Moment hierarchy for the spin-1/2 XXZ model on the square lattice, Δ = −0.25

Spins 1/2 with Pauli matrices X, Y, Z sit on the infinite square lattice. Its 2D cell has one site (A), and A(1,0) is A shifted by (1,0) cells. Each cell's two bonds are equivalent, with J = 1: A–A(1,0), A–A(0,1).
H = Σ J (XᵢXⱼ + YᵢYⱼ + Δ ZᵢZⱼ) counts each bond once, with Δ = −0.25. Bound the ground-state energy per site, e.

Bounds and proved ranges are rounded outwards (lower ends down, upper ends up), and a tiny safety margin can shift even round values. Gaps and percentages come from the printed numbers.

Let t be the mean of ⟨XX + YY⟩ over the bonds and z that of ⟨ZZ⟩ over the bonds. Then e = 2t − 0.5 z. Averaged over spin rotations about z, a bond has ⟨XX⟩ = ⟨YY⟩ = t/2. Squares give a first bound. Products are symmetrized, so that anticommuting strings cancel, and a string outside H is bounded by ±1.
Call A site 0 and A(1,0), A(−1,0), A(0,1), A(0,−1) sites 1 to 4, with T₁ = X₀X₁+X₀X₂+X₀X₃+X₀X₄+Y₀Y₁+Y₀Y₂+Y₀Y₃+Y₀Y₄ and T₂ = Z₀Z₁+Z₀Z₂+Z₀Z₃+Z₀Z₄. For V = 5.72 + T₁ − 0.08 T₂,
  0 ≤ V² = 32.7184 + 11.44 T₁ − 0.9152 T₂ + T₁² − 0.16 T₁T₂ + 0.0064 T₂².
On average T₁ = 4t, T₂ = 4z, T₁² ≤ 32 − 8z, T₁T₂ = −4t and T₂² ≤ 16, so 46.4 t − 11.6608 z ≥ −64.8208.
Multiplying by 0.0431 gives e ≥ −2.79378 + R, with the remainder R = 0.00016 t + 0.00259 z (rounded away from zero). Since t ≥ −2 and z ≥ −1, R ≥ −0.00291. So e ≥ −2.7967.

Any state bounds e from above. These repeat a unit along the given cell vectors, perhaps with commuting or disjoint gates on top, so that interval arithmetic can evaluate them on the infinite lattice.
optimized unit | repeated by | e ≤
two unentangled spins | (1,1) (1,−1) | −2 + 10⁻⁶
two spins with 4 commuting gates exp(−iθSᶻSᶻ), one a bond, in local axes | (1,1) (1,−1) | −2.0909
one 16-site cluster | (4,0) (0,4) | −2.0814
one 16-site cluster joined by three 4-site gates | (4,0) (0,4) | −2.1073

The matrix ⟨P†Q⟩ over any list of operators is positive semidefinite in every state. A ground state averaged over symmetries keeps its energy, so entries can be equated under translations and 8 point operations, and many vanish or coincide by spin symmetries and time reversal. Optimizing over the remaining entries, or moments, is a semidefinite program, whose dual certificate is verified in interval arithmetic. The list is centred on A, with 1 included, and reach is the sum of an operator's sites' distances from the centre, in bonds. For example, with A, A(1,0), A(−1,0), A(0,1) as sites 0 to 3, the matrix's real part includes
P \ Q | X₀ | X₁ | X₂ | iZ₀Y₂ | iZ₀Y₃
X₀ | 1 | (1/2)t | (1/2)t | (1/2)t | (1/2)t
X₁ | (1/2)t | 1 | ⟨X₁X₂⟩ | 0 | 0
X₂ | (1/2)t | ⟨X₁X₂⟩ | 1 | −z | 0
iZ₀Y₂ | (1/2)t | 0 | −z | 1 | ⟨Y₂Y₃⟩
iZ₀Y₃ | (1/2)t | 0 | 0 | ⟨Y₂Y₃⟩ | 1

rung | operators added (how many) | moments | e ≥ | relative gap to −2.1073 | uncertified t, z | seconds
1 | X, Y, Z to reach 1 (15); H's own bond strings to reach 1 (12) | 6 | −2.3751 | 13% | −1.25, −0.25 | <0.1
2 | X, Y, Z to reach 6 (255); H's own bond strings to reach 7 (192) | 300 | −2.3751 | 13% | −1.25, −0.25 | 0.6
3 | other Pauli strings on bonds to reach 5 (216) | 430 | −2.1736 | 3.1% | −1.13, −0.18 | 1
4 | products of spins two steps apart to reach 2 (126) | 835 | −2.1538 | 2.2% | −1.12, −0.16 | 3
5 | three-spin products to reach 2 (162) | 1394 | −2.1433 | 1.7% | −1.11, −0.16 | 4
6 | X, Y, Z to reach 8 (435); other Pauli strings on bonds to reach 7 (384); products of spins two steps apart to reach 4 (414); three-spin products to reach 4 (594) | 3432 | −2.1318 | 1.2% | −1.10, −0.15 | 42
Three-spin products live on connected triples.

Starting from rung 5's −2.1433, each group of operators is either dropped or extended by one shell, and the extensions' gains were used to choose rung 6:
operators | e ≥ if dropped | next reach (how many) | moments | e ≥ if extended
X, Y, Z | −2.1829 | 7 (339) | 1663 | −2.1417
H's own bond strings | −2.1434 | 9 (300) | 1629 | −2.1432
other Pauli strings on bonds | −2.1523 | 7 (384) | 1619 | −2.1407
products of spins two steps apart | −2.1508 | 4 (414) | 1997 | −2.1395
three-spin products | −2.1538 | 3 (486) | 1581 | −2.1389
Dropping X, Y, Z costs most, 0.0396 or 110% of that rung's gap. Of the extensions that were run, that of three-spin products gains most, 0.0044 or 12% of that rung's gap. Adding other Pauli strings on bonds gained 0.2015 at first, but only 0.009 of that is lost by dropping them now.

Rung 6 raises the −2.7967 worked out above to −2.1318, with a separate certificate that isn't printed. So −2.1318 ≤ e ≤ −2.1073, which is 0.1073 to 0.1318 below the unentangled state's −2. Quantum Monte Carlo on 900 sites at temperature 1/10 gives an uncertified −2.1206 ± 0.0006, 46% of the way from the lower bound to the upper. Minimizing and maximizing a mean under rung 5 and e ≤ −2.1073 bounds it too.
symmetry-averaged mean | rung 6, uncertified | best trial state | proved range
t | −1.102 | −1.086 | −1.116 to −1.074
z | −0.146 | −0.130 | −0.226 to −0.082
XX on A–A(1,1) (2 steps) | 0.490 | not run | 0.438 to 0.525
XX on A–A(2,0) (2 steps) | 0.472 | not run | 0.404 to 0.520
XX on A–A(2,1) (3 steps) | −0.462 | not run | −0.511 to −0.385
XX on A–A(3,0) (3 steps) | −0.451 | not run | −0.532 to −0.326
XX on A–A(2,2) (4 steps) | 0.452 | not run | not run

At other values of Δ, rung 5 and a state with commuting gates, its repeating unit and angles chosen afresh for each row, give these bounds, beside the rung's uncertified means:
Δ | e ≥ | e ≤ | relative gap | t | z | XX on A–A(1,1)
−0.85 | −2.0120 | −2.0037 | 0.41% | −1.05 | −0.06 | 0.52
−0.65 | −2.0425 | −2.0202 | 1.1% | −1.08 | −0.09 | 0.51
−0.45 | −2.0867 | −2.0495 | 1.8% | −1.10 | −0.13 | 0.50
−0.05 | −2.2115 | −2.1434 | 3.2% | −1.11 | −0.18 | 0.47
0.15 | −2.2902 | −2.2059 | 3.8% | −1.11 | −0.21 | 0.46
0.55 | −2.4811 | −2.3565 | 5.3% | −1.09 | −0.27 | 0.41